Free energy of the Ising antiferromagnet on the Cairo pentagonal lattice with two types of bond

The infinite Cairo pentagonal lattice has sites A to F in each cell (x,y). With a bare letter meaning cell 0, the bonds of type 1 are the translates of A–B, A–E(0,−1), B–C(1,0), B–D, B–F(0,−1), C–E, D–E and E–F(−1,0); those of type 2 are the translates of A–C and D–F. Each site has a spin + or −, and δᵢⱼ is 1 for equal spins and 0 otherwise. The Boltzmann weight has a factor (1/2)^δᵢⱼ for each bond of type 1 and (3/5)^δᵢⱼ for each bond of type 2. Up to a shift of the energy's zero, that is H = −ΣJσᵢσⱼ with βJ₁ = −0.347 and βJ₂ = −0.255. Z sums these weights on a box of N sites with free boundaries. Bound p = lim (ln Z)/N, which is −βf per site.

Bounds are rounded outwards (lower ones down, upper ones up). Gaps and percentages come from the printed numbers.

The best product state found is uniform. By Gibbs–Bogoliubov, p is at least any state's entropy plus its mean log weight, here ln 2 + (2/3) ln(1/2) + (1/6) ln(3/5), so p ≥ 0.1459.

Order the sites by y, then x, then letter, and write the weight as a product of one factor W per site, which depends on that site and on a few earlier ones, its shield. Summing over the last site turns its W into a number R(shield), and so on backwards, so each site multiplies Z by between min R and max R. Moving a positive factor from some sites in one W to their translates in another leaves p unchanged, and can make R more even. Each site is numbered 0, and its shield 1, 2, … is the first k of its list, but always includes those before the semicolon, with which it interacts.
A: E(0,−1); F(0,−1), B(−1,0), F(−1,0), E(1,−1), F(1,−1), E(2,−1), E(−1,0), F(2,−1), F(−2,0)
B: A, F(0,−1); F(−1,0), E(1,−1), F(1,−1), B(−1,0), E(2,−1), F(2,−1), E(−1,0), F(−2,0)
C: A, B(−1,0); F(−1,0), B, E(−1,0), F(1,−1), E(1,−1), F(−2,0), E(2,−1), E(−2,0)
D: B; F(−1,0), C, F(1,−1), E(1,−1), E(−1,0), E(2,−1), F(2,−1), F(−2,0), E(−2,0)
E: D, C, F(−1,0); E(−1,0), B, F(1,−1), E(1,−1), F(−2,0), E(−2,0), E(2,−1)
F: D; E, B, F(1,−1), E(1,−1), F(−1,0), E(2,−1), E(−1,0), F(2,−1), F(−2,0)
Shield states are listed up to reversing all spins.

With nothing moved, only the sites that interact with site 0 matter.
A: W = (1/2)^δ₀₁, and R = 1/2 + 1 = 3/2 always.
B: W = (1/2)^(δ₀₁ + δ₀₂), so R(++) = 1/4 + 1 = 5/4, R(+−) = 2×1/2 = 1.
C: W = (1/2)^δ₀₂ · (3/5)^δ₀₁, so R(++) = 3/10 + 1 = 13/10, R(+−) = 3/5 + 1/2 = 11/10.
D: W = (1/2)^δ₀₁, and R = 1/2 + 1 = 3/2 always.
E: W = (1/2)^(δ₀₁ + δ₀₂ + δ₀₃), so R(+++) = 1/8 + 1 = 9/8, R(++−) = R(+−+) = R(+−−) = 1/4 + 1/2 = 3/4.
F: W = (3/5)^δ₀₁, and R = 3/5 + 1 = 8/5 always.
Hence 3/2 × 1 × 11/10 × 3/2 × 3/4 × 8/5 ≤ e^(6p) ≤ 3/2 × 5/4 × 13/10 × 3/2 × 9/8 × 8/5, and 0.181 ≤ p ≤ 0.315.

At k = 2, move factors from 1,2 of A to 2,0 of F and 1,2 of B to 0,2 of A.
A: W = (1/2)^δ₀₁ · (10/9)^δ₁₂ · (5/4)^δ₀₂, so R(++) = 25/36 + 10/9 = 65/36, R(+−) = 1/2 + 5/4 = 7/4.
B: W = (1/2)^(δ₀₁ + δ₀₂) · (4/5)^δ₁₂, and R = 1/5 + 4/5 = 1 always.
C: W = (1/2)^δ₀₂ · (3/5)^δ₀₁, so R(++) = 3/10 + 1 = 13/10, R(+−) = 3/5 + 1/2 = 11/10.
D: W = (1/2)^δ₀₁, and R = 1/2 + 1 = 3/2 always.
E: W = (1/2)^(δ₀₁ + δ₀₂ + δ₀₃), so R(+++) = 1/8 + 1 = 9/8, R(++−) = R(+−+) = R(+−−) = 1/4 + 1/2 = 3/4.
F: W = (3/5)^δ₀₁ · (9/10)^δ₀₂, so R(++) = 27/50 + 1 = 77/50, R(+−) = 3/5 + 9/10 = 3/2.
Hence 7/4 × 1 × 11/10 × 3/2 × 3/4 × 3/2 ≤ e^(6p) ≤ 65/36 × 1 × 13/10 × 3/2 × 9/8 × 77/50, and 0.196 ≤ p ≤ 0.302.

At k = 3, move factors from 1,2 of A to 2,0 of F; 1,2 of B to 0,2 of A; 1,2 of C to 0,3 of A; 2,3 of C to 3,0 of F; 1,2 of D to 0,3 of B; 2,3 of E to 0,3 of C; 1,2 of E to 0,3 of D; 1,3 of E to 0,2 of D and 1,3 of C to 1,3 of B.
A: W = (1/2)^δ₀₁ · (19/18)^δ₁₂ · (11/9)^δ₀₂ · (13/11)^δ₀₃, so R(+++) = 0.762 + 1.056 = 1.818, R(++−) = 0.6451 + 1.2475 ≈ 1.893, R(+−+) = 0.591 + 1.222 = 1.813, R(+−−) = 0.500 + 1.444 = 1.944.
B: W = (1/2)^(δ₀₁ + δ₀₂) · (9/11)^δ₁₂ · (12/13)^δ₀₃ · (20/21)^δ₁₃, so R(+++) = 180/1001 + 60/77 = 960/1001, R(++−) = 9/44 + 108/143 = 549/572, R(+−+) = 40/91 + 10/21 = 250/273, R(+−−) = 1/2 + 6/13 = 25/26.
C: W = (1/2)^δ₀₂ · (3/5)^δ₀₁ · (11/13)^δ₁₂ · (16/15)^δ₂₃ · (11/9)^δ₀₃ · (21/20)^δ₁₃, so R(+++) = 0.347 + 0.948 = 1.295, R(++−) = 0.254 + 1.034 = 1.288, R(+−+) = 0.770 + 0.525 = 1.295, R(+−−) = 0.640 + 0.652 = 1.292.
D: W = (1/2)^δ₀₁ · (13/12)^δ₁₂ · (11/9)^(δ₀₂ + δ₀₃), so R(+++) = 0.809 + 1.083 = 1.892, R(++−) = 0.662 + 1.324 = 1.986, R(+−+) = 0.611 + 1.222 = 1.833, R(+−−) = 0.500 + 1.494 = 1.994.
E: W = (1/2)^(δ₀₁ + δ₀₂ + δ₀₃) · (9/11)^(δ₁₂ + δ₁₃ + δ₂₃), so R(+++) = 0.0685 + 0.5477 = 0.6162, R(++−) = R(+−+) = R(+−−) = 0.2045 + 0.4091 = 0.6136.
F: W = (3/5)^δ₀₁ · (18/19)^δ₀₂ · (15/16)^δ₀₃, so R(+++) = 0.533 + 1 = 1.533, R(++−) = 0.568 + 0.938 = 1.506, R(+−+) = 0.563 + 0.947 = 1.510, R(+−−) = 0.600 + 0.888 = 1.488.
Hence, rounding outwards, 1.813 × 250/273 × 1.288 × 1.833 × 0.6136 × 1.488 ≤ e^(6p) ≤ 1.945 × 25/26 × 1.296 × 1.994 × 0.6162 × 1.533, and 0.212 ≤ p ≤ 0.254.

Next, arbitrary moved factors are optimized for each side separately, the lower one by a local search. The upper bound is then the Markov entropy decomposition, which replaces the entropy per site by that of a site given its shield. Gaps are relative to Δ = p − 0.1459, the gain over uniformly random states, which is 0.0874 at the midpoint of the best bounds.
k | shield states | p ≥ | p ≤ | gap/Δ | time
1 | 11 | 0.181 | 0.315 | 153% | 0.07 s
2 | 14 | 0.200 | 0.277 | 88% | 0.09 s
3 | 24 | 0.222 | 0.246 | 27% | 0.1 s
4 | 48 | 0.2297 | 0.2370 | 8.4% | 0.1 s
6 | 192 | 0.23304 | 0.23346 | 0.48% | 0.2 s
8 | 768 | 0.23317 | 0.23333 | 0.18% | 0.9 s
10 | 3,072 | 0.2332454 | 0.2332553 | 0.011% | 19 s

The Bethe approximation, 0.2352, lies 2.2% of Δ above the best upper bound. At k = 6, the upper bound is 0.315 with nothing moved, no better with one-site factors, 0.23354 with pairs, no better with triples and 0.23346 with four-site factors, as with all factors.

The local distribution that attains the k = 10 upper bound has, uncertified, ⟨δᵢⱼ⟩ = 0.341 on type 1 and ⟨δᵢⱼ⟩ = 0.386 on type 2, against 0.500 and 0.500 in the product state. With the weight (3/5)^(δᵢⱼ) changed to w^(δᵢⱼ), the bounds on p are these.
w | product state ≥ | k = 6 ≥ | k = 6 ≤
1/4 | 0.007 | 0.1476 | 0.1493
2/5 | 0.078 | 0.18697 | 0.18786
1/2 | 0.115 | 0.21080 | 0.21142
3/5 | 0.145 | 0.23304 | 0.23346
2/3 | 0.163 | 0.24709 | 0.24739
3/4 | 0.183 | 0.26386 | 0.26404
5/6 | 0.200 | 0.27981 | 0.27993